Concavity in a coupling for Rydberg atoms with blockade on an open chain of five sites

The bonds ⟨ij⟩ are 1–2, 2–3, 3–4, 4–5. Each atom is 0 or 1 (excited, at energy δ), and bonded atoms are never both excited. Each allowed flip has amplitude −g. Bound the lowest eigenvalue E(δ) over the whole range given, and at its midpoint the ground-state mean O of dH/dδ, which is the number of excited sites.
  (a) g = 1; −3 ≤ δ ≤ −1
  (b) g = 2 on sites 2, 4 and 1 elsewhere; −7 ≤ δ ≤ −1
  (c) g = 2; −4 ≤ δ ≤ −2

Bounds are rounded outwards (lower ones down, upper ones up). Percentages come from the rounded numbers as printed.

(a) No off-diagonal element is positive, so by Perron–Frobenius some ground state is nonnegative and has every symmetry. Up to the site permutation (1 5)(2 4), the amplitudes (with their weights) are ψ₁ on 00000 (1), ψ₂ on 10000 (2), ψ₃ on 01000 (2), ψ₄ on 00100 (1), ψ₅ on 10100 (2), ψ₆ on 10010 (2), ψ₇ on 10001 (1), ψ₈ on 01010 (1), ψ₉ on 10101 (1). The weight w counts the configurations that share an amplitude. H is symmetric for the squared norm Σ wψ², and ⟨H⟩ = Σ wψ(Hψ)/Σ wψ². On the amplitudes, H acts as
  (Hψ)₁ = −2ψ₂ − 2ψ₃ − ψ₄
  (Hψ)₂ = −ψ₁ + δψ₂ − ψ₅ − ψ₆ − ψ₇
  (Hψ)₃ = −ψ₁ + δψ₃ − ψ₆ − ψ₈
  (Hψ)₄ = −ψ₁ + δψ₄ − 2ψ₅
  (Hψ)₅ = −ψ₂ − ψ₄ + 2δψ₅ − ψ₉
  (Hψ)₆ = −ψ₂ − ψ₃ + 2δψ₆
  (Hψ)₇ = −2ψ₂ + 2δψ₇ − ψ₉
  (Hψ)₈ = −2ψ₃ + 2δψ₈
  (Hψ)₉ = −2ψ₅ − ψ₇ + 3δψ₉

For any positive ψ, the lowest level is a weighted average of the entry-by-entry ratios Hψ/ψ, as the overlap of ψ with that nonnegative ground state shows. So the least ratio is a lower bound (Barta). Barta's bound at the two ends:
  at δ = −3, ψ = (3, 6, 1, 6, 18, 2, 18, 1, 58) gives Hψ = (−20, −59, −9, −57, −178, −19, −178, −8, −576) and E ≥ −288/29 ≥ −9.94
  at δ = −1, ψ = (17, 23, 9, 20, 31, 11, 32, 7, 48) gives Hψ = (−84, −114, −44, −99, −153, −54, −158, −32, −238) and E ≥ −119/24 ≥ −4.96
A minimum of linear functions is concave, so in between E lies above the chord through these bounds: E ≥ −2.47 + 2.49δ.

The trial state (1, 2, 0, 2, 5, 1, 5, 0, 12) gives
  E ≤ [−6 − 48 − 22 − 160 − 4 − 80 − 180 + (8 + 4 + 100 + 4 + 50 + 432)δ]/(1 + 8 + 4 + 50 + 2 + 25 + 144) = (−500 + 598δ)/234,
so −7.450 ≤ E(−2) ≤ −7.24. The midpoint's ground state is a trial state at both ends, so E(midpoint ± s) ≤ E(midpoint) ± sO. Thus (−4.96 + 7.24) ≤ O ≤ (−7.24 + 9.94), or 2.280 ≤ O ≤ 2.700. Numerically (uncertified) E(−2) ≈ −7.260 and O ≈ 2.534, so the range is 17% of |O|.

(b) Now
  (Hψ)₁ = −2ψ₂ − 4ψ₃ − ψ₄
  (Hψ)₂ = −ψ₁ + δψ₂ − ψ₅ − 2ψ₆ − ψ₇
  (Hψ)₃ = −2ψ₁ + δψ₃ − ψ₆ − 2ψ₈
  (Hψ)₄ = −ψ₁ + δψ₄ − 2ψ₅
  (Hψ)₅ = −ψ₂ − ψ₄ + 2δψ₅ − ψ₉
  (Hψ)₆ = −2ψ₂ − ψ₃ + 2δψ₆
  (Hψ)₇ = −2ψ₂ + 2δψ₇ − ψ₉
  (Hψ)₈ = −4ψ₃ + 2δψ₈
  (Hψ)₉ = −2ψ₅ − ψ₇ + 3δψ₉

Barta's bound at the two ends:
  at δ = −7, ψ = (1, 1, 1, 1, 5, 1, 5, 1, 35) gives Hψ = (−7, −20, −12, −18, −107, −17, −107, −18, −750) and E ≥ −150/7 ≥ −21.43
  at δ = −1, ψ = (45, 30, 45, 18, 19, 28, 22, 48, 22) gives Hψ = (−258, −172, −259, −101, −108, −161, −126, −276, −126) and E ≥ −259/45 ≥ −5.76
The chord gives E ≥ −3.153 + 2.611δ, with its left end kept and its slope rounded down.

The trial state (0, 1, 0, 1, 4, 0, 4, 0, 15) gives
  E ≤ [−16 − 8 − 136 − 68 − 180 + (2 + 1 + 64 + 32 + 675)δ]/(2 + 1 + 32 + 16 + 225) = (−408 + 774δ)/276,
so −13.597 ≤ E(−4) ≤ −12.69. The ends then give (−5.76 + 12.69)/3 ≤ O ≤ (−12.69 + 21.43)/3, or 2.310 ≤ O ≤ 2.914. Numerically E(−4) ≈ −12.714 and O ≈ 2.835, so the range is 21% of |O|.

(c) Now
  (Hψ)₁ = −4ψ₂ − 4ψ₃ − 2ψ₄
  (Hψ)₂ = −2ψ₁ + δψ₂ − 2ψ₅ − 2ψ₆ − 2ψ₇
  (Hψ)₃ = −2ψ₁ + δψ₃ − 2ψ₆ − 2ψ₈
  (Hψ)₄ = −2ψ₁ + δψ₄ − 4ψ₅
  (Hψ)₅ = −2ψ₂ − 2ψ₄ + 2δψ₅ − 2ψ₉
  (Hψ)₆ = −2ψ₂ − 2ψ₃ + 2δψ₆
  (Hψ)₇ = −4ψ₂ + 2δψ₇ − 2ψ₉
  (Hψ)₈ = −4ψ₃ + 2δψ₈
  (Hψ)₉ = −4ψ₅ − 2ψ₇ + 3δψ₉

Barta's bound at the two ends:
  at δ = −4, ψ = (4, 7, 2, 7, 15, 3, 15, 2, 35) gives Hψ = (−50, −102, −26, −96, −218, −42, −218, −24, −510) and E ≥ −102/7 ≥ −14.58
  at δ = −2, ψ = (17, 23, 9, 20, 31, 11, 32, 7, 48) gives Hψ = (−168, −228, −88, −198, −306, −108, −316, −64, −476) and E ≥ −119/12 ≥ −9.92
The chord gives E ≥ −5.26 + 2.33δ.

The trial state (2, 4, 1, 4, 7, 2, 7, 1, 14) gives
  E ≤ [−56 − 288 − 20 − 128 − 616 − 40 − 308 − 4 − 588 + (32 + 2 + 16 + 196 + 16 + 98 + 2 + 588)δ]/(4 + 32 + 2 + 16 + 98 + 8 + 49 + 1 + 196) = (−2048 + 950δ)/406,
so −12.250 ≤ E(−3) ≤ −12.06. The ends then give (−9.92 + 12.06) ≤ O ≤ (−12.06 + 14.58), or 2.140 ≤ O ≤ 2.520. Numerically E(−3) ≈ −12.078 and O ≈ 2.336, so the range is 16% of |O|.